Particular solutions in a convex heptagon

The vertices are A(0, 0), B(6, 0), C(9, 4), D(8, 8), E(3, 7), F(2, 6) and G(0, 3), anticlockwise. Enclose the lowest eigenvalues of the continuum −∇² with hard walls.

Bounds are rounded outwards (lower ones down, upper ones up), and the relative error ε is rounded up.

In polar coordinates about a corner, with θ = 0 on the next side and continuous across the polygon, write [ν] = J_ν(0.613r) sin νθ. If ν is a multiple of 180°/angle, this vanishes on both adjacent sides. The sum u of the terms below solves −∇²u = 0.613²u exactly, and is fitted to be small on the walls. Every fit starts from an accurate finite-element estimate of the level.

corner | angle | terms | r, θ at (4.5, 3.5) | value there
A | 90° | −2.62[2] | 5.701, 37.9° | −1.166
B | 126.87° | 2.6[1.419] − 0.65[2.838] | 3.808, 60.1° | 1.357
C | 129.09° | 0.36[1.394] + 1.8[2.789] | 4.528, 82.3° | −0.266
D | 92.73° | 4.11[1.941] | 5.701, 40.8° | 1.831
E | 146.31° | 0.65[1.230] + 1.91[2.461] + 1.38[3.691] | 3.808, 68.2° | 0.362
F | 168.69° | −2.96[1.067] + 0.7[2.134] + 0.38[3.201] | 3.536, 78.7° | −1.646
G | 146.31° | 1.17[1.230] − 0.11[2.461] | 4.528, 96.3° | 0.528

side | u at its midpoint, corner by corner | proved bound on its size along the side
AB | −0.6165 − 0.8801 + 0.8039 + 0.2389 + 0.4569 = 0.0031 | 0.015
BC | −0.170 + 1.027 − 0.753 + 0.091 − 0.186 = 0.009 | 0.025
CD | 0.736 − 0.048 − 0.282 − 0.132 − 0.272 = 0.002 | 0.025
DE | 0.4347 − 0.4106 + 0.7573 − 0.7741 − 0.0054 = 0.0019 | 0.0096
EF | −0.510 − 0.108 + 0.363 + 0.248 + 0.027 = 0.020 | 0.033
FG | −0.532 + 0.475 − 0.295 + 0.186 + 0.191 = 0.025 | 0.035
GA | 0.3820 − 0.3063 − 1.0010 + 0.9587 − 0.0212 = 0.0122 | 0.013

On the disc of radius 3.3 about (4.5, 3.5), the angular mean of u is 1.000 J₀(0.613r), whose square integrates to 1.000²π×3.3²(J₀² + J₁²), with J₀ = 0.211 and J₁ = 0.575 at the rim. So ‖u‖ ≥ 3.58. Then ε = (wall maximum)√area/‖u‖ ≤ 0.035√53/3.58 ≤ 0.072, and Moler–Payne puts a level between 0.613²/(1 ± ε), in [0.350, 0.405]. It is λ₁, since finite elements prove λ₂ ≥ 0.787. Longer sums, with the wavenumber refitted, give:

terms | relative error ε | lower | upper | time
16 | 0.033 | 0.365 | 0.391 | 0.2 s
24 | 0.0041 | 0.3765 | 0.3797 | 0.3 s
32 | 0.00025 | 0.37800 | 0.37819 | 0.3 s
40 | 1.3×10⁻⁵ | 0.3780897 | 0.3780996 | 0.4 s
48 | 2.3×10⁻⁶ | 0.3780937 | 0.3780956 | 0.5 s

With one corner left out and all 32 terms placed at the others, ε is 0.023 without B (ν = 1.419), 0.023 without C (ν = 1.394), 0.020 without E (ν = 1.230), 0.016 without G (ν = 1.230), 0.011 without F (ν = 1.067), 0.00082 without A (ν = 2) and 0.00054 without D (ν = 1.941).

Higher levels are enclosed in the same way, and numbered by finite-element bounds on their neighbours.

level | the one before ≤ | the next ≥ | ε, 48 terms | enclosure
2 | 0.379 | 1.09 | 6.8×10⁻⁶ | 0.794008 to 0.794020
3 | 0.795 | 1.32 | 2.2×10⁻⁵ | 1.111383 to 1.111432
4 | 1.12 | 1.72 | 4.6×10⁻⁶ | 1.344677 to 1.344690